Ising model on the Shastry–Sutherland lattice, with J₁, J₂, J₅, J₆ and J₇

The infinite Shastry–Sutherland lattice has sites (1,−2), (−2,−1), (2,1), (−1,2), repeated with periods (6,0) and (0,6), with metric R² = x² + y². Each site has a spin σ = ±1, and H = Σ J σᵢσⱼ, counting each pair once, with couplings labelled by symmetry class.

class | R² | example | pairs per site
1 | 8 | (4,−1) to (2,1) | 1/2
2 | 10 | (2,1) to (−1,2) | 2
5 | 34 | (1,−2) to (−4,1) | 2
6 | 36 | (−4,1) to (2,1) | 2
7 | 58 | (−5,−2) to (2,1) | 2

Bound the ground-state energy per site, E₀, for (J₁, J₂, J₅, J₆, J₇) = (−3, −2, −1, 1, 1), (12, −6, 3, −5, 6), (−12, 3, −4, 1, 3), (3, 1, 1, −1, −3), (3, 2, −2, −1, 1), (4, −4, 1, 1, −1), (5, 2, −2, 1, 1) and (−6, 1, −3, 3, 1).

With spatial averages C = ⟨σᵢσⱼ⟩, the energy per site is E = (1/2)J₁C₁ + 2J₂C₂ + 2J₅C₅ + 2J₆C₆ + 2J₇C₇. An inequality that holds in every state of a small cluster can be averaged over all the cluster's symmetry images. That makes it a linear constraint on these moments in any configuration, periodic or not. Below, a, b, c, … are the values on a cluster's sites, in order, and brackets give the classes of their pairs. Each step adds a constraint that the last optimum violates, and minimizes E again. The steps were picked from a wider search, with the final certificate known.

For (−3, −2, −1, 1, 1), E = −(3/2)C₁ − 4C₂ − 2C₅ + 2C₆ + 2C₇. Term by term, E ≥ −23/2 at the moments (C₁, C₂, C₅, C₆, C₇) = (1, 1, 1, −1, −1).
On the triangle a (1,−2), b (2,1), c (1,4) [ab, bc in class 2; ac in 6], ⟨(a−b+c)²⟩ = 3 − 4C₂ + 2C₆ ≥ 1, as the sum is odd, so L₁ = 1 − 2C₂ + C₆ ≥ 0. It was −2 at the last optimum; now linear programming gives E ≥ −15/2 at (1, 1, 1, 1, −1).
On the triangle a (1,−2), b (2,1), c (8,1) [ab in 2; bc in 6; ac in 7], (a−b+c)² ≥ 1 gives L₂ = 1 − C₂ − C₆ + C₇ ≥ 0. It was −2, but (1, 1/3, 1, −1/3, −1) still reaches −15/2.
On (1,−2), (−4,1), (1,4) [ab, bc in 5; ac in 6], (a−b+c)² ≥ 1 gives L₃ = 1 − 2C₅ + C₆ ≥ 0. It was −4/3; now E ≥ −37/6 at (1, 1/3, 1/3, −1/3, −1).
On (1,−2), (8,1), (1,4) [ac in 6; ab, bc in 7], (a+b+c)² ≥ 1 gives L₄ = 1 + C₆ + 2C₇ ≥ 0. It was −4/3; now E ≥ −11/2 at (1, 1/2, 1/2, 0, −1/2).
The certificate is E + 11/2 = (3/2)L₁ + L₂ + L₃ + (1/2)L₄ + (3/2)(1 − C₁), in which no term is negative. From above, a search of periodic cells suggests σ = −1 only where x − y ≡ 1, 3, 5, 7, 9, 11 mod 24 (16-site cell). Per cell 0 of 8, 8 of 32, 8 of 32, 16 of 32 and 24 of 32 pairs are antiparallel, which matches the optimum, so E₀ = −11/2.
Relative to the ordering energy (a uniformly random configuration’s energy minus this one’s), 11/2, the gap went 109%, 36%, 36%, 12%, 0, and dropping one constraint reopens it to 36% (L₁), 36% (L₂), 18% (L₃) or 12% (L₄). For general couplings the multipliers are (J₅ + 2J₆ − 3J₂ − J₇)/4 on L₁, (J₇ − J₂ − J₅ − 2J₆)/2 on L₂, −J₅ on L₃, (J₂ + J₅ + 2J₆ + 3J₇)/4 on L₄ and −J₁/2 on (1 − C₁). Varying J₂ alone, the proof holds for −4 ≤ J₂ ≤ 0. Below −4 the structure is beaten by σ = +1 everywhere, with moments (1, 1, 1, 1, 1). Above 0 it is beaten by σ = −1 only where x − y ≡ 1 mod 4 (8-site cell), with moments (1, 0, 0, −1, 0).

For (12, −6, 3, −5, 6), E = 6C₁ − 12C₂ + 6C₅ − 10C₆ + 12C₇. With L₁ to L₄, E ≥ −24 at (−1, 1/2, −1, 0, −1/2).
On (4,−1), (−1,2), (1,4) [bc in 1; ab, ac in 5], (a+b+c)² ≥ 1 gives L₅ = 1 + C₁ + 2C₅ ≥ 0. It was −2; now E ≥ −18 at (−1, 1/2, 0, 0, −1/2).
On (2,1), (−1,2), (1,4) [bc in 1; ab, ac in 2], (b+c−a)² ≥ 1 gives L₆ = 1 + C₁ − 2C₂ ≥ 0. It was −1; now E ≥ −52/3 at (−1, 0, 0, 1/3, −2/3).
The certificate is E + 52/3 = (32/3)L₂ + (2/3)L₄ + 3L₅ + (2/3)L₆ + (7/3)(1 + C₁). Take σ = −1 only where y ≡ 1, 2, 5 mod 9 (12-site cell). Per cell 6 of 6, 12 of 24, 12 of 24, 8 of 24 and 20 of 24 pairs are antiparallel, which matches the optimum, so E₀ = −52/3.
Relative to the ordering energy, 52/3, the gap went 38%, 3.8%, 0, and dropping one constraint reopens it to 96% (L₂), 3.8% (L₄), 35% (L₅) or 3.8% (L₆). As C₂ = −(1/2)L₆ + (1/2)(1 + C₁), any configuration within ε of E₀ has −(3/4)ε ≤ C₂ ≤ (3/14)ε.

For (−12, 3, −4, 1, 3), E = −6C₁ + 6C₂ − 8C₅ + 2C₆ + 6C₇. With L₁ to L₆, E ≥ −24 at (1, −1, 1, 1, −1).
On (4,−1), (2,1), (−1,2) [ab in 1; bc in 2; ac in 5], (b+c−a)² ≥ 1 gives L₇ = 1 − C₁ + C₂ − C₅ ≥ 0. It was −2; now E ≥ −12 at (−1, −1, 1, 1, −1).
On (−4,1), (2,1), (1,4) [bc in 2; ac in 5; ab in 6], (b+c−a)² ≥ 1 gives L₈ = 1 + C₂ − C₅ − C₆ ≥ 0. It was −2; now E ≥ −32/3 at (1/3, 0, 2/3, 1/3, −2/3).
The certificate is E + 32/3 = (2/3)L₂ + (2/3)L₃ + (8/3)L₄ + 6L₇ + (2/3)L₈. Take σ = −1 only where x − y ≡ 1, 3, 5, 9, 11, 17, 25, 31, 33 mod 36 (24-site cell). Per cell 4 of 12, 24 of 48, 8 of 48, 16 of 48 and 40 of 48 pairs are antiparallel, which matches the optimum, so E₀ = −32/3.
Relative to the ordering energy, 32/3, the gap went 125%, 13%, 0, and dropping one constraint reopens it to 13% (L₂), 5.0% (L₃), 31% (L₄), 63% (L₇) or 13% (L₈). The simpler choice of σ = −1 only where x − y ≡ 1, 3, 5, 7, 9, 11 mod 24 (16-site cell) has moments (1, 1/2, 1/2, 0, −1/2), so the certificate's nonzero term is L₈ = 1, and it lies (2/3)·1 = 2/3 above the lower bound.

For (3, 1, 1, −1, −3), E = (3/2)C₁ + 2C₂ + 2C₅ − 2C₆ − 6C₇. With L₁ to L₈, E ≥ −21/2 at (1, −1, −1, 1, 1).
On the sites of L₂, (a+b−c)² ≥ 1 gives L₉ = 1 + C₂ − C₆ − C₇ ≥ 0. It was −2; now E ≥ −15/2 at (−1, −1, 0, −1, 1).
On the sites of L₄, (a−b+c)² ≥ 1 gives L₁₀ = 1 + C₆ − 2C₇ ≥ 0. It was −2; now E ≥ −13/2 at (1, 1, −1, 1, 1).
On the sites of L₈, (a−b+c)² ≥ 1 gives L₁₁ = 1 − C₂ + C₅ − C₆ ≥ 0. It was −2; now E ≥ −25/4 at (−1/2, 1/4, −1/4, 1/2, 3/4).
The certificate is E + 25/4 = (15/16)L₅ + (9/16)L₆ + (13/4)L₉ + (11/8)L₁₀ + (1/8)L₁₁. Take σ = −1 only where y ≡ 1, 2, 4, 5, 8, 11, 19, 22 mod 24 (16-site cell). Per cell 6 of 8, 12 of 32, 20 of 32, 8 of 32 and 4 of 32 pairs are antiparallel, which matches the optimum, so E₀ = −25/4.
Relative to the ordering energy, 25/4, the gap went 68%, 20%, 4.0%, 0, and dropping one constraint reopens it to 26% (L₅), 7.2% (L₆), 68% (L₉), 20% (L₁₀) or 4.0% (L₁₁). For general couplings the multipliers are (3J₁ + 6J₂ + 10J₅ + 4J₆ + 2J₇)/16 on L₅, (5J₁ − 6J₂ − 10J₅ − 4J₆ − 2J₇)/16 on L₆, (J₁ + 2J₂ − 2J₅ − 4J₆ − 2J₇)/4 on L₉, (2J₅ + 4J₆ − J₁ − 2J₂ − 6J₇)/8 on L₁₀ and (6J₅ − 3J₁ − 6J₂ − 4J₆ − 2J₇)/8 on L₁₁. Varying J₅ alone, the proof holds for 5/6 ≤ J₅ ≤ 19/10.

For (3, 2, −2, −1, 1), E = (3/2)C₁ + 4C₂ − 4C₅ − 2C₆ + 2C₇. With L₁ to L₁₁, E ≥ −41/6 at (−1, −1, 1/3, −1/3, −1/3).
On the sites of L₅, (b+c−a)² ≥ 1 gives L₁₂ = 1 + C₁ − 2C₅ ≥ 0. It was −2/3; now E ≥ −13/2 at (−1, −1, 0, 0, −1/2).
On the sites of L₆, (a+b+c)² ≥ 1 gives L₁₃ = 1 + C₁ + 2C₂ ≥ 0. It was −2; now E ≥ −21/4 at (−1/2, −1/4, 1/4, 1/2, −3/4).
The certificate is E + 21/4 = (1/4)L₂ + (7/8)L₄ + (21/8)L₈ + (11/16)L₁₂ + (13/16)L₁₃. Take σ = −1 only where y ≡ 1, 2, 5, 7, 10, 11, 16, 20 mod 24 (16-site cell). Per cell 6 of 8, 20 of 32, 12 of 32, 8 of 32 and 28 of 32 pairs are antiparallel, which matches the optimum, so E₀ = −21/4.
Relative to the ordering energy, 21/4, the gap went 30%, 24%, 0, and dropping one constraint reopens it to 4.8% (L₂), 14% (L₄), 33% (L₈), 17% (L₁₂) or 24% (L₁₃). The simpler choice of σ = −1 only where y ≡ 1 mod 3 (4-site cell) has moments (−1, 0, 0, 1, 0), so the certificate's nonzero term is L₄ = 2, and it lies (7/8)·2 = 7/4 above the lower bound.

For (4, −4, 1, 1, −1), E = 2C₁ − 8C₂ + 2C₅ + 2C₆ − 2C₇. With L₁ to L₁₃, E ≥ −6 at (0, 1/2, −1/2, 0, 1/2).
The certificate is E + 6 = 2L₁ + (1/2)L₅ + (3/2)L₆ + L₁₀ + L₁₁. Take σ = −1 only where 3x + y ≡ 1, 3 mod 8 (16-site cell). Per cell 4 of 8, 8 of 32, 24 of 32, 16 of 32 and 8 of 32 pairs are antiparallel, which matches the optimum, so E₀ = −6.
Relative to the ordering energy, 6, dropping one constraint reopens the gap to 67% (L₁), 11% (L₅), 33% (L₆), 17% (L₁₀) or 33% (L₁₁). As C₂ = 1/2 − (1/4)L₁ + (1/8)L₅ − (1/8)L₆ − (1/4)L₁₁, any configuration within ε of E₀ has 1/2 − (1/4)ε ≤ C₂ ≤ 1/2 + (1/4)ε.

For (5, 2, −2, 1, 1), E = (5/2)C₁ + 4C₂ − 4C₅ + 2C₆ + 2C₇. With L₁ to L₁₃, E ≥ −5 at (0, −1/2, 1/2, 0, −1/2).
The certificate is E + 5 = L₃ + L₄ + (1/4)L₇ + (7/8)L₁₂ + (15/8)L₁₃. Take σ = −1 only where x − y ≡ 1, 3 mod 8 (16-site cell). Per cell 4 of 8, 24 of 32, 8 of 32, 16 of 32 and 24 of 32 pairs are antiparallel, which matches the optimum, so E₀ = −5.
Relative to the ordering energy, 5, dropping one constraint reopens the gap to 20% (L₃), 30% (L₄), 17% (L₁₂) or 70% (L₁₃). Dropping just L₇ costs nothing. For general couplings the multipliers are 2J₆ − J₇ on L₃, J₇ on L₄, (2J₂ + 2J₇ − J₁ − 2J₅ − 4J₆)/4 on L₇, (J₁ − 2J₂ − 6J₅ − 12J₆ + 6J₇)/8 on L₁₂ and (J₁ + 6J₂ + 2J₅ + 4J₆ − 2J₇)/8 on L₁₃. Varying J₇ alone, the proof holds for 1/2 ≤ J₇ ≤ 2. Below 1/2 the structure is beaten by σ = −1 only where 3x + y ≡ 1, 11 mod 12 (8-site cell), with moments (−1, 0, 0, −1, 0).

For (−6, 1, −3, 3, 1), E = −3C₁ + 2C₂ − 6C₅ + 6C₆ + 2C₇. With L₁ to L₁₃, E ≥ −9 at (1, 0, 0, −1, 0).
The certificate is E + 9 = 2L₃ + L₄ + 2L₇ + (1 − C₁) + 3(1 + C₆). Take σ = −1 only where x − y ≡ 1 mod 4 (8-site cell). Per cell 0 of 4, 8 of 16, 8 of 16, 16 of 16 and 8 of 16 pairs are antiparallel, which matches the optimum, so E₀ = −9.
Relative to the ordering energy, 9, dropping one constraint reopens the gap to 22% (L₃), 22% (L₄) or 22% (L₇). The simpler choice of σ = +1 everywhere has moments (1, 1, 1, 1, 1), so the certificate's nonzero terms are L₄ = 4 and 1 + C₆ = 2, and it lies 4 + 3·2 = 10 above the lower bound.

The searches whose results were kept took 0.4 s.